Effective mass along ∇y from the ground state's density, in a centred rectangular lattice with plane group c2mm

In the infinite continuum, H = −∇² + (∇²√ρ)/√ρ has ground state √ρ, where

ρ = 1 + 0.6 C₁ − 0.3 C₂
C₁ = cos x cos y
C₂ = cos 2y

The coordinates are the phases of the reciprocal basis vectors, in which ∇² = ∂x² + 2∂y². For small k along ∇y the lowest band is φ|k|². Bound φ = m/m*, which is also a mean-field condensate's superfluid fraction at this density.

Bounds are rounded outwards (lower ones down, upper ones up). Percentages come from the printed numbers.

For periodic u, the state √ρ exp(iκ(y + u)) has energy κ²J, where J = ⟨ρ|∇(y + u)|²⟩ is a mean over the cell. The best u is exact to order κ², so φ = min J/2. Subdivision and a term-by-term estimate prove 0.1 ≤ ρ ≤ 1.46, so φ ≥ 0.1. By Cauchy–Schwarz, any conserved current also gives a lower bound. A uniform one gives φ ≥ 1/⟨1/ρ⟩ ≥ 0.72, and straight streamlines (Leggett) the mean of each line's harmonic mean, φ ≥ 0.75. At fixed y, ρ averages to 1 − 0.3 cos 2y, so the best u(y) gives the harmonic mean of that, φ ≤ 0.96.

Any u has a residual r = ∇·ρ∇(y + u), and correcting it would lower J by exactly ⟨r (−∇·ρ∇)⁻¹ r⟩. Replacing ρ there by its extremes puts the minimum between J − R/0.1 and J − R/1.46, where R = ⟨r (−∇²)⁻¹ r⟩. These five waves are needed, with −∇²f = tf:

wave | t | mean square
f₁ = cos x sin y | 3 | 1/4
f₂ = sin 2y | 8 | 1/2
f₃ = cos 2x sin 2y | 12 | 1/4
f₄ = cos x sin 3y | 19 | 1/4
f₅ = sin 4y | 32 | 1/2

∇y·∇C₁ = −2 f₁ and ∇y·∇C₂ = −4 f₂. So u = 0 has r = −1.2 f₁ + 1.2 f₂ and R = 1.2²×(1/4)/3 + 1.2²×(1/2)/8 ≈ 0.2100, giving −0.05 ≤ φ ≤ 0.93, which gains nothing from below. Next vary u in f₁ and f₂.

−∇·(C₁∇f₁) = f₂ + (3/2) f₃
−∇·(C₂∇f₁) = (1/2) f₁ + (7/2) f₄
−∇·(C₁∇f₂) = 2 f₁ + 6 f₄
−∇·(C₂∇f₂) = 8 f₅

With coefficients c₁ and c₂, J = 2 + 0.6 c₁ − 1.2 c₂ + 0.7125 c₁² + 0.6 c₁c₂ + 4 c₂². Near its minimum, u = −0.5 f₁ + 0.19 f₂ has J ≈ 1.738 and
r = −0.003 f₁ − 0.02 f₂ + 0.45 f₃ − 1.209 f₄ + 0.456 f₅.
Then R ≈ 0.026726 (its largest parts being 71.96% from f₄, 15.79% from f₃ and 12.16% from f₅), so 0.73 ≤ φ ≤ 0.86. The best u has the symmetry of ∇y·∇ρ, and all such waves up to a cutoff give:

symmetrized waves in u | J/2 ≤ | φ ≥ | φ ≤ | width/(1 − φ) | time
2 with t ≤ 8 | 0.87 | 0.73 | 0.86 | 83% | 0.8 ms
5 with t ≤ 19 | 0.855 | 0.795 | 0.851 | 36% | 0.5 ms
11 with t ≤ 43 | 0.848 | 0.826 | 0.847 | 13% | 5 ms
25 with t ≤ 96 | 0.8442 | 0.8399 | 0.8439 | 2.6% | 0.9 ms
56 with t ≤ 204 | 0.84333 | 0.84310 | 0.84332 | 0.14% | 1 ms
125 with t ≤ 456 | 0.8432777 | 0.8432693 | 0.8432771 | 0.0050% | 6 ms
276 with t ≤ 996 | 0.84327573 | 0.84327567 | 0.84327572 | 3.2×10⁻⁵% | 9 ms

So 1.18585176 ≤ m*/m ≤ 1.18585184. Second order in ρ − 1 gives 1 − 0.2100/2, which is provably too high, by about 33% of 1 − φ. Along ∇x, φ lies in [0.968, 0.969], so that direction is lighter.

Changing the modulation gives:

ρ | second order | certified φ
1 + 0.3 C₁ − 0.15 C₂ | 0.974 | [0.970, 0.971]
1 − 0.3 C₁ + 0.15 C₂ | 0.974 | [0.975, 0.976]
1 − 0.3 C₂ | 0.955 | [0.953, 0.954]
1 + 0.6 C₁ | 0.940 | [0.936, 0.937]